Quenched free energy of a disordered hard-core gas on a ladder

No two neighbouring sites of an infinite two-leg ladder may both be occupied. A step adds a rung, with weight u for a particle on the first leg, v for one on the second, or w if it is empty. Steps are independently of type A with (u, w) = (4, 1) or B with (u, w) = (1, 4), equally likely, and v = 1 throughout. Bound γ = lim ⟨ln Z⟩/N = −βf per step.

Bounds are rounded outwards (lower ones down, upper ones up), as are the least and greatest ratios below. Gaps come from the printed numbers.

The state is the last rung, 00, 10 or 01. From the old state (row) to the new (column), the transfer matrices are A = [1 4 1; 1 0 1; 1 4 0] and B = [4 1 1; 4 0 1; 4 1 0].

By Jensen, averaging Z itself bounds γ from above: (1/2)A + (1/2)B = [5 5 2; 5 0 2; 5 5 0]/2 has the characteristic polynomial 4λ³ − 10λ² − 45λ − 25 and top eigenvalue 5, so γ ≤ 1.6095. Multiplying each type's matrix by some c > 0 only adds ⟨ln c⟩ to γ, but can improve this annealed bound (Morita). Annealing shifts the types' frequencies to 0.403 and 0.597, and c = (3, 2) counters that. It gives [11 14 5; 11 0 5; 11 14 0]/2, with eigenvalue 11.9880, and subtracting (1/2) ln 3 + (1/2) ln 2 leaves γ ≤ 1.5881. Such weights on runs of 2, 3 and 4 steps give 1.58516, 1.584901 and 1.5848558. From below, ln Z is convex in the entries' logarithms, so each entry may be replaced by its geometric mean: [2 2 1; 2 0 1; 2 2 0] has eigenvalue 4.1563, and γ ≥ 1.4246.

End the product of matrices with the column e = (4, 2, 3), which doesn't change γ. A step M after the k steps W multiplies Z by a weighted mean of the ratios of WMe's components to We's, whatever came earlier. So the mean logarithms of the least and greatest ratio bound γ.
k = 0: Ae = (15, 7, 12): 7/2 to 4; Be = (21, 19, 18): 21/4 to 19/2. So (1/2) ln(7/2) + (1/2) ln(21/4) ≤ γ ≤ (1/2) ln 4 + (1/2) ln(19/2), or 1.455 ≤ γ ≤ 1.819.
k = 1: AAe = (55, 27, 43): 43/12 to 27/7; ABe = (115, 39, 97): 39/7 to 97/12; BAe = (79, 72, 67): 67/18 to 72/19; BBe = (121, 102, 103): 102/19 to 121/21. So (1/4) ln(43/12) + (1/4) ln(39/7) + (1/4) ln(67/18) + (1/4) ln(102/19) ≤ γ ≤ (1/4) ln(27/7) + (1/4) ln(97/12) + (1/4) ln(72/19) + (1/4) ln(121/21), or 1.497 ≤ γ ≤ 1.631.
k = 2: AAAe = (206, 98, 163): 98/27 to 163/43; AABe = (368, 212, 271): 271/43 to 212/27; ABAe = (434, 146, 367): 146/39 to 367/97; ABBe = (632, 224, 529): 529/97 to 224/39; BAAe = (290, 263, 247): 263/72 to 247/67; BABe = (596, 557, 499): 499/67 to 557/72; BBAe = (455, 383, 388): 383/102 to 388/103; BBBe = (689, 587, 586): 586/103 to 587/102. So 1.563 ≤ γ ≤ 1.613.
k = 3: AAAAe = (761, 369, 598): 598/163 to 369/98; AAABe = (1487, 639, 1216): 639/98 to 7.461; AABAe = (1385, 801, 1018): 3.756 to 801/212; AABBe = (2057, 1161, 1528): 5.476 to 5.639; ABAAe = (1589, 537, 1342): 3.656 to 537/146; ABABe = (3323, 1095, 2824): 15/2 to 7.695; ABBAe = (2375, 843, 1987): 3.756 to 843/224; ABBBe = (3623, 1275, 3037): 5.691 to 5.742; BAAAe = (1085, 987, 922): 922/247 to 987/263; BAABe = (1955, 1743, 1684): 6.627 to 6.818; BABAe = (2249, 2103, 1882): 3.771 to 3.776; BABBe = (3281, 3057, 2752): 5.488 to 5.516; BBAAe = (1670, 1407, 1423): 3.667 to 3.674; BBABe = (3440, 2883, 2941): 7.527 to 7.580; BBBAe = (2591, 2208, 2203): 3.759 to 3.762; BBBBe = (3929, 3342, 3343): 5.693 to 5.705. The unrounded ratios give 1.574 ≤ γ ≤ 1.593.

Gaps are relative to the plain annealed bound's excess over the last row's midpoint, 0.0247.
k | sequences | γ ≥ | γ ≤ | gap | time
3 | 16 | 1.574 | 1.593 | 77% | <0.01 s
4 | 32 | 1.5819 | 1.5886 | 27% | <0.01 s
5 | 64 | 1.5834 | 1.5860 | 11% | <0.01 s
6 | 128 | 1.58445 | 1.58534 | 3.6% | <0.01 s
7 | 256 | 1.58466 | 1.58499 | 1.3% | <0.01 s
8 | 512 | 1.58479 | 1.58492 | 0.53% | <0.01 s
10 | 2,048 | 1.584839 | 1.584855 | 0.065% | <0.01 s
12 | 8,192 | 1.5848452 | 1.5848474 | 0.0089% | 0.04 s
14 | 32,768 | 1.58484606 | 1.58484635 | 0.0012% | 0.2 s

The periodic chain AB = [24 2 5; 8 2 1; 20 1 5] grows at 1.6821 per step, above γ. Long pure stretches, with eigenvalues 3.7136 and (5 + √41)/2, give 1.5264, below γ.